A ladder of bounds on the lowest ¹Σg⁺, ³Σu⁺ and ¹Σu⁺ levels of Li₂He₂⁸⁺ (line with spacings R, 2R and R, R = 1 bohr)

Two electrons move in the continuum around fixed nuclei: He(1), Li(1), Li(2) and He(2) lie on a line in that order, with spacings R, 2R and R, where R = 1. In atomic units Ĥ = h₁ + h₂ + 1/r₁₂, with h = −∇²/2 − 2/r_He(1) − 3/r_Li(1) − 3/r_Li(2) − 2/r_He(2). Energies omit the nuclear repulsion, 2·6/1 + 9/2 + 2·6/3 + 4/4 = 21.5. The point group is D∞h, of whose rotations about the z axis only multiples of 45° are used to sort the states. In each of the sectors ¹Σg⁺ (totally symmetric), ³Σu⁺ (transforming like z) and ¹Σu⁺, the levels are E₀ ≤ E₁ ≤ …, with each multiplet counted once. Enclose E₀.

Bounds are rounded outwards (lower ones and ρ down, upper ones up). Percentage gaps come from the printed numbers.

The simplest bound unites the centres. With the hydrogen-like g_A = −∇²/2 − 10/r_A, h = (1/5)g_He(1) + (3/10)g_Li(1) + (3/10)g_Li(2) + (1/5)g_He(2), so dropping the repulsion and filling each g's shells gives at least −100 for singlets (1s²) and −62.5 for triplets (1s 2s). The states of h below −2.54 are counted by the eigenvalues above 1 of its Birman–Schwinger kernel. Expanding that in 2024 Sturmians, with a bound on the rest, shows that eigenvalue number 24 is at most 0.986, so there are only 23: 5×σg + 4×σu + 3×πu + 2×πg + δg + δu. Gaussian orbitals |i⟩ approximate those, and 2×σg + 2×σu + πg + 2×πu more allow for correlation. Bounds on their residuals prove h ≥ Σ eᵢ|i⟩⟨i| − 2.54(1 − P), where P projects on all 33. These are the main ones used below, with their radius about the centre of charge, their mean inverse distance from each kind of centre (which shows where they sit) and their e:

orbital | √⟨r²⟩ | ⟨1/r_He(1)⟩ | ⟨1/r_Li(1)⟩ | e
1σg | 1.21 | 0.72 | 1.70 | −8.782
1σu | 1.24 | 0.74 | 1.73 | −8.677
2σg | 1.82 | 1.13 | 0.79 | −5.921
2σu | 1.98 | 1.23 | 0.84 | −5.685
3σg | 1.5 | 0.59 | 0.96 | −4.549

¹Σg⁺ has 7·8/2 (σg⊗σg) + 6·7/2 (σu⊗σu) + 5·6/2 (πu⊗πu) + 3·4/2 (πg⊗πg) + 1·2/2 (δg⊗δg) + 1·2/2 (δu⊗δu) = 72 configurations. ³Σu⁺ has 7·6 (σg⊗σu) + 5·3 (πu⊗πg) + 1·1 (δg⊗δu) = 58 configurations. ¹Σu⁺ has 7·6 (σg⊗σu) + 5·3 (πu⊗πg) + 1·1 (δg⊗δu) = 58 configurations. Without repulsion a configuration has its bare energy, the sum of its e. A state with an electron outside P is only known to lie above −8.782 − 2.54 = −11.322, a ceiling on every bound from these orbitals. Bazley's projection restores part of the repulsion: by Cauchy–Schwarz, 1/r₁₂ is at least the operator that is (Q r₁₂ Q)⁻¹ on a set Q of configurations and 0 elsewhere, so that replacement lowers every level.

Alone in Q, a configuration is lifted by 1/⟨r₁₂⟩, which is less than its true ⟨1/r₁₂⟩, while the others stay at their bare energies. The lowest few are:

sector | configuration | bare | ⟨r₁₂⟩ | bare + 1/⟨r₁₂⟩ | ⟨1/r₁₂⟩
¹Σg⁺ | (1σg)² | −8.782 − 8.782 = −17.564 | 1.476 | −16.89 | 1.15
¹Σg⁺ | (1σu)² | −8.677 − 8.677 = −17.354 | 1.510 | −16.69 | 1.17
¹Σg⁺ | 1σg 2σg | −8.782 − 5.921 = −14.703 | 1.869 | −14.17 | 0.853
¹Σg⁺ | 1σu 2σu | −8.677 − 5.685 = −14.362 | 2.005 | −13.86 | 0.869
³Σu⁺ | 1σg 1σu | −8.782 − 8.677 = −17.459 | 2.249 | −17.01 | 0.471
³Σu⁺ | 1σu 2σg | −8.677 − 5.921 = −14.598 | 2.014 | −14.10 | 0.677
³Σu⁺ | 1σg 2σu | −8.782 − 5.685 = −14.467 | 2.095 | −13.99 | 0.644
³Σu⁺ | 1σu 3σg | −8.677 − 4.549 = −13.226 | 1.810 | −12.67 | 0.673
¹Σu⁺ | 1σg 1σu | −8.782 − 8.677 = −17.459 | 0.7383 | −16.10 | 1.84
¹Σu⁺ | 1σu 2σg | −8.677 − 5.921 = −14.598 | 1.858 | −14.06 | 0.840
¹Σu⁺ | 1σg 2σu | −8.782 − 5.685 = −14.467 | 2.008 | −13.97 | 0.841
¹Σu⁺ | 1σu 3σg | −8.677 − 4.549 = −13.226 | 1.760 | −12.66 | 0.862

With Q made of all configurations of the lowest orbitals (35 s in all), each sector's first two levels are bounded as follows:

orbitals | size of Q in ¹Σg⁺ | E₀ ≥ | E₁ ≥ | size of Q in ³Σu⁺ | E₀ ≥ | E₁ ≥ | size of Q in ¹Σu⁺ | E₀ ≥ | E₁ ≥
1 | 1 | −17.354 | −16.887 | 0 | −17.459 | −14.598 | 0 | −17.459 | −14.598
2 | 2 | −17.024 | −16.094 | 1 | −17.015 | −14.598 | 1 | −16.105 | −14.598
3 | 4 | −17.011 | −16.087 | 2 | −17.003 | −14.467 | 2 | −16.105 | −14.467
4 | 6 | −17.010 | −16.061 | 4 | −17.000 | −14.163 | 4 | −16.074 | −14.179
7 | 10 | −17.009 | −16.015 | 6 | −16.999 | −14.154 | 6 | −16.031 | −14.169
11 | 18 | −17.007 | −15.996 | 13 | −16.997 | −14.146 | 13 | −16.011 | −14.164
23 | 36 | −17.007 | −15.986 | 27 | −16.996 | −14.144 | 27 | −16.000 | −14.162
27 | 50 | −17.004 | −15.942 | 40 | −16.995 | −14.142 | 40 | −15.958 | −14.162
33 | 72 | −17.003 | −15.892 | 58 | −16.994 | −14.140 | 58 | −15.905 | −14.160

For a normalized ψ of K symmetrized correlated Gaussians, λ = ⟨Ĥ⟩ is an upper bound and r = (Ĥ − λ)ψ is the residual. If λ < ρ ≤ E₁, then (Ĥ − E₀)(Ĥ − ρ) ≥ 0, which gives Temple's E₀ ≥ λ − ‖r‖²/(ρ − λ). Even with half its kinetic energy, h is certified to stay above −16.6. So with T the electrons' kinetic energy and any s > 0, Ĥ + c ≥ (T + s)/2 for c = 33.2 + s/2. Dividing the product by Ĥ + c discounts the residual's short wavelengths, and gives the weighted bound E₀ ≥ λ − μ(ρ + c)/(ρ − λ) for a certified μ ≥ 2⟨r|(T + s)⁻¹|r⟩. Both norms are rounded up far enough to cover the rounding of λ.

¹Σg⁺ has ρ = −15.892, s = 5 and c = 35.7:

K | λ | ‖r‖² | μ | Temple's bound | weighted bound | seconds
4 | −16.881 | 29.3 | 0.197 | −46.6 | −20.827 | 0.2
8 | −16.963 | 20.0 | 0.0523 | −35.7 | −17.931 | 0.5
16 | −16.984 | 10.2 | 0.0146 | −26.33 | −17.249 | 1.0
32 | −16.9903 | 5.39 | 0.00260 | −21.90 | −17.0372 | 2.3
64 | −16.99130 | 2.21 | 0.000309 | −19.01 | −16.99687 | 6.2
128 | −16.991407 | 0.708 | 2.37×10⁻⁵ | −17.636 | −16.991835 | 19
256 | −16.9914146 | 0.359 | 2.49×10⁻⁶ | −17.318 | −16.9914595 | 72

In the last row ρ − λ = 1.0994146, so the weighted bound subtracts 2.49×10⁻⁶·19.808/1.0994146 ≤ 0.0000449.

³Σu⁺ has ρ = −14.14, s = 10 and c = 38.2:

K | λ | ‖r‖² | μ | Temple's bound | weighted bound | seconds
4 | −16.878 | 29.2 | 0.176 | −27.6 | −18.425 | 0.2
8 | −16.959 | 19.8 | 0.0457 | −23.99 | −17.350 | 0.5
16 | −16.9781 | 9.35 | 0.00955 | −20.28 | −17.0591 | 1.0
32 | −16.9821 | 4.54 | 0.00123 | −18.58 | −16.9926 | 2.4
64 | −16.98267 | 1.49 | 0.000123 | −17.507 | −16.98372 | 6.4
128 | −16.9827187 | 0.628 | 1.01×10⁻⁵ | −17.204 | −16.9828042 | 20
256 | −16.9827220 | 0.317 | 1.34×10⁻⁶ | −17.095 | −16.9827334 | 73

In the last row ρ − λ = 2.8427220, so the weighted bound subtracts 1.34×10⁻⁶·24.06/2.8427220 ≤ 0.0000114.

¹Σu⁺ has ρ = −14.16, s = 10 and c = 38.2:

K | λ | ‖r‖² | μ | Temple's bound | weighted bound | seconds
4 | −15.635 | 26.2 | 0.190 | −33.4 | −18.732 | 0.2
8 | −15.717 | 18.6 | 0.0728 | −27.7 | −16.842 | 0.5
16 | −15.746 | 12.3 | 0.0183 | −23.51 | −16.024 | 1
32 | −15.7549 | 6.37 | 0.00443 | −19.75 | −15.8217 | 2.2
64 | −15.75660 | 2.16 | 0.000481 | −17.11 | −15.76385 | 5.7
128 | −15.756788 | 0.729 | 4.07×10⁻⁵ | −16.214 | −15.757401 | 20
256 | −15.7568018 | 0.358 | 4.49×10⁻⁶ | −15.981 | −15.7568694 | 74

In the last row ρ − λ = 1.5968018, so the weighted bound subtracts 4.49×10⁻⁶·24.04/1.5968018 ≤ 0.0000676.

Here are the lower bounds together. In brackets is each one's gap to the best upper bound, relative to the ionization energy (the ion's ground energy, from a separate trial function, less this level's upper bound: −8.777 + 16.991 = 8.214 for ¹Σg⁺, −8.777 + 16.982 = 8.205 for ³Σu⁺, −8.777 + 15.756 = 6.979 for ¹Σu⁺).

method | ¹Σg⁺ | ³Σu⁺ | ¹Σu⁺
united centres | −100 (1011%) | −62.5 (555%) | −100 (1207%)
bare | −17.564 (7.0%) | −17.459 (5.8%) | −17.459 (24%)
Bazley, one configuration | −17.354 (4.4%) | −17.015 (0.39%) | −16.105 (5.0%)
Bazley, 33 orbitals | −17.003 (0.14%) | −16.994 (0.14%) | −15.905 (2.1%)
Temple | −17.318 (4.0%) | −17.095 (1.4%) | −15.981 (3.2%)
weighted | −16.9914595 (0.00055%) | −16.9827334 (0.00014%) | −15.7568694 (0.00097%)
E₀ ∈ | [−16.9914595, −16.9914146] | [−16.9827334, −16.9827220] | [−15.7568694, −15.7568018]

³Σu⁺ − ¹Σg⁺ is in [0.0086812, 0.0087375], and the first row whose bound on ³Σu⁺ proves that order is "weighted". ¹Σu⁺ − ¹Σg⁺ is in [1.2345452, 1.2346577], and the first row whose bound on ¹Σu⁺ proves that order is "Bazley, one configuration". Adding 21.5 for the centres puts ¹Σg⁺ above 4.508, at least 13.508 above separated ground-state Li²⁺ + Li²⁺ + He²⁺ + He²⁺ (−9/2 − 9/2 = −9). Adding 21.5 for the centres puts ³Σu⁺ above 4.517, at least 13.517 above separated ground-state Li²⁺ + Li²⁺ + He²⁺ + He²⁺. The lowest triplet is ³Σu⁺, as the same methods give ³Σg⁺ ≥ −14.210, ³Πu ≥ −12.862, ³Πg ≥ −12.778 and at least −11.468 in every other sector. The last trial functions have these means, which are not bounds (Σ runs over the electrons, and equivalent centres are averaged):

state | kinetic energy | r₁₂ | 1/r₁₂ | Σ1/r_He(1) | Σ1/r_Li(1)
¹Σg⁺ | 8.818 | 2.27 | 0.472 | 1.474 | 3.398
³Σu⁺ | 8.889 | 2.28 | 0.463 | 1.478 | 3.404
¹Σu⁺ | 7.453 | 0.864 | 1.548 | 1.507 | 3.122